Nucleation of superconductivity at a surface in a stepped magnetic field

The linearized Ginzburg–Landau operator H = −∂²/∂x² + (−i∂/∂y − A(x))² + V(x) acts in the continuum half-plane, with ∂ψ/∂x = ½ψ at x = 0. The field B = A′ is 0 for 0 < x < 2, 0 for 2 < x < 3 and 1 for x > 3, and A(0) = 0. V is −0.5 for 2 < x < 3, and otherwise 0. Enclose E, the bottom of the spectrum.

Bounds are rounded outwards (lower ones down, upper ones up), and the least values of G and the parabolas' minima are rounded down. Gaps come from the printed numbers.

Here A = 0, 0 and x − 3 in turn. For ψ = e^(iky)f(x), the potential for f is (A − k)² + V, with lowest level E(k).

From above, take f = 27 + 12x − 4x² on 0 < x < 4.5, and 0 elsewhere.
x | ∫f² | ∫f′² | ∫Af² | ∫A²f²
0 to 2 | 11402/5 | 224/3 | 0 | 0
2 to 3 | 5041/5 | 208/3 | 0 | 0
3 to 4.5 | 4293/10 | 504 | 7047/40 | 31347/280
The best k is ⟨A⟩ ≈ 0.0474, with energy 0.1743 + 0.0301 − 0.0022 − 0.0375 (the last from V and the boundary), so E ≤ 0.165.

At k = 0.1, for any continuous F, expanding ∫(f′ + Ff)² ≥ 0 bounds E(k) by the least of G = F′ − F² + (A − 0.1)² + V.
x | F | G | least
0 to 0.25 | −0.5 + 0.32x | 0.08 + 0.32x − 0.1024x² | 0.080
0.25 to 0.5 | −0.48 + 0.24x | 0.0196 + 0.2304x − 0.0576x² | 0.073
0.5 to 0.75 | −0.46 + 0.2x | −0.0016 + 0.184x − 0.04x² | 0.080
0.75 to 1 | −0.43 + 0.16x | −0.0149 + 0.1376x − 0.0256x² | 0.073
1 to 1.25 | −0.43 + 0.16x | −0.0149 + 0.1376x − 0.0256x² | 0.097
1.25 to 1.5 | −0.38 + 0.12x | −0.0144 + 0.0912x − 0.0144x² | 0.077
1.5 to 1.75 | −0.38 + 0.12x | −0.0144 + 0.0912x − 0.0144x² | 0.090
1.75 to 2 | −0.38 + 0.12x | −0.0144 + 0.0912x − 0.0144x² | 0.101
2 to 2.25 | −1.34 + 0.6x | −1.6856 + 1.608x − 0.36x² | 0.090
2.25 to 2.5 | −1.34 + 0.6x | −1.6856 + 1.608x − 0.36x² | 0.084
2.5 to 2.75 | −1.54 + 0.68x | −2.1816 + 2.0944x − 0.4624x² | 0.081
2.75 to 3 | −2.09 + 0.88x | −3.9781 + 3.6784x − 0.7744x² | 0.087
3 to 3.25 | −1.01 + 0.52x | 9.1099 − 5.1496x + 0.7296x² | 0.080
3.25 to 3.5 | −1.27 + 0.6x | 8.5971 − 4.676x + 0.64x² | 0.071
above 3.5 | −1.62 + 0.7x | 7.6856 − 3.932x + 0.51x² | 0.106
The boundary term has the right sign, as F(0) = −0.5 ≥ −0.5, so E(0.1) ≥ 0.071, against an uncertified estimate of 0.116.

Outside −2.5 ≤ k ≤ 2.5, |A − k| ≥ 2.5 for 0 ≤ x ≤ 3. Any zero of A − k then has 2.5 magnetic lengths of uniform field on each side. Cut out with Neumann ends, that oscillator starts above 0.98|B|, and the potential is higher everywhere else, so E(k) ≥ 0.98. In between, E(k) − k² is a minimum of functions linear in k, so it's concave and lies above its chords. Fine step potentials bound E(k) at each node:
k | E(k) ≥ | parabola below E back to the last node (rounded) | its minimum
−2.5 | 6.485 | – | –
−0.4 | 0.315 | k² − 0.0381k + 0.1398 | 0.315 at −0.4
0.1 | 0.115 | k² − 0.1000k + 0.1150 | 0.112 at 0.05
0.3 | 0.163 | k² − 0.1600k + 0.1210 | 0.115 at 0.1
1 | 0.721 | k² − 0.5029k + 0.2239 | 0.163 at 0.3
2.5 | 0.999 | k² − 3.3147k + 3.0357 | 0.288 at 1.66
The weakest stretch, −0.4 to 0.1, gives E ≥ 0.112.

Finite elements at k = 0.064 give E ≤ 0.114564. Adding nodes where the bound is weakest, with each E(k) bounded to five places:
nodes | weakest k | lower | gap/max abs(B) | seconds
2 | 0.55 | −2.9 | 3.0 | 0.6
4 | 0.21 | 0.102 | 0.013 | 1
7 | 0.06 | 0.11433 | 2.3e-4 | 2
8 | 0.07 | 0.114535 | 2.9e-5 | 2
With 8 nodes, the parabolas stay above the unrounded upper bound outside [0.06, 0.1], so any minimizing k lies there.

At k = 0.064, ⟨x⟩ ≈ 1.93, ⟨(A − k)²⟩ ≈ 0.0456 and E″ ≈ 1.8, and the regions hold 0.5171, 0.3418 and 0.1411 of the state (uncertified). The band dips at least 0.885 below the bulk Landau level 1.